Quantum bond vibrations in the cation of [16]annulene, C₁₆H₁₆⁺

In a Su–Schrieffer–Heeger model without Coulomb terms, 15 π electrons in all, each of spin ½, move on 16 carbon atoms, bonded along 1–2–3–4–5–6–7–8–9–10–11–12–13–14–15–16–1. The one-electron matrix h has −t on each of the 16 bonds, and each t is the coordinate of its own untruncated oscillator, with the potential (t − 1)²/κ and the quantum ω. In units of an unstrained bond's hopping, κ = 0.8 and ω = 0.05. Enclose the ground energy E, counted from the free oscillators' zero-point energy.

Bounds are rounded outwards (lower ones down, upper ones up), and both terms of a bond's energy are rounded so as to lower it. The tables' gaps come from the printed numbers.

At t = 1, det(x + h) = x²(x − 2)(x + 2)(x² − 2)²(x⁴ − 4x² + 2)². The occupied Hückel levels are −2.000, −1.848, −1.848, −1.414, −1.414, −0.765, −0.765, 0, the last singly, which before rounding give −20.109. A Lewis structure that doubles 1–16, 2–3, 4–5, 6–7, 8–9, 10–11, 12–13, at t = 1.8, gives E ≤ −7·2.8 = −19.6.

At any geometry the electrons' energy is at least −tr|X| − μ, with X = h − μ, and tr|X| ≤ tr(A + XA⁻¹X)/2 for every matrix A > 0. That is quadratic in the t's, so H lies above a set of softened harmonic oscillators. For μ = 0 and a diagonal A, each atom adds −A/2. A bond gains −ct², with c the mean of 1/A on its two atoms, and its ground energy is −c/(1 − κc) + (ω/2)(√(1 − κc) − 1).
A = 2.2, as in McClelland's bound, gives E ≥ −16·1.1 − 16(0.7143 + 0.0051) = −29.1104.

From above, relaxing the bonds to t = 1 + κp, with p the bond order, moves the levels to −3.00, −2.78, −2.78, −2.13, −2.13, −1.16, −1.16, −0.17, at an elastic cost of 5.179. From the unrounded levels, that determinant gives E ≤ −25.249, and mixing in states with one phonon and one electron–hole pair gives E ≤ −25.281 (20 ms). The tables give upper minus lower bound relative to the upper bound's gain over Hückel, here 5.172. The choice A = |X|, with μ at the Fermi level, makes the inequality exact at one geometry, but here μ lies on the half-filled level, so |X| is singular. The first row is worked above, and the last bound is a separate certificate with a full matrix A.
A | E ≥ | gap
a number | −29.1104 | 74%
optimized (70 ms) | −25.613 | 6.4%

The optimized A leaves frequencies of 0.07, 0.17, 0.17, 0.32, 0.32, 0.46, 0.46, 0.58, 0.58, 0.68, 0.68, 0.75, 0.75, 0.80, 0.80, 0.82 times ω. Against the determinant it loses 0.364, 48% of that in the potential's minimum and 52% in zero-point energy, while the phonon admixture gains 0.032. Uncertified:
bonds | relaxed t | mean t in the lower bound
1–2, 3–4, 5–6, 7–8, 9–10, 11–12, 13–14, 15–16 | 1.59 | 1.50
1–16, 2–3, 4–5, 6–7, 8–9, 10–11, 12–13, 14–15 | 1.42 | 1.50

one change | range of relaxed t | E ≥, optimized A | E ≤ | gap
ω = 0.03 | as above | −25.537 | −25.268 | 5.2%
ω = 0.3 | as above | −26.406 | −25.417 | 19%
ω = 0.5 | as above | −26.934 | −25.504 | 27%
ω = 1 | as above | −28.102 | −25.674 | 44%
κ = 0.1 | 1.06 to 1.07 | −20.848 | −20.753 | 15%
κ = 0.2 | 1.11 to 1.14 | −21.536 | −21.398 | 11%
κ = 0.3 | 1.17 to 1.21 | −22.217 | −22.044 | 8.9%
κ = 1.2 | 1.59 to 1.91 | −28.385 | −27.890 | 6.4%
κ = 1.5 | 1.71 to 2.16 | −30.518 | −29.861 | 6.7%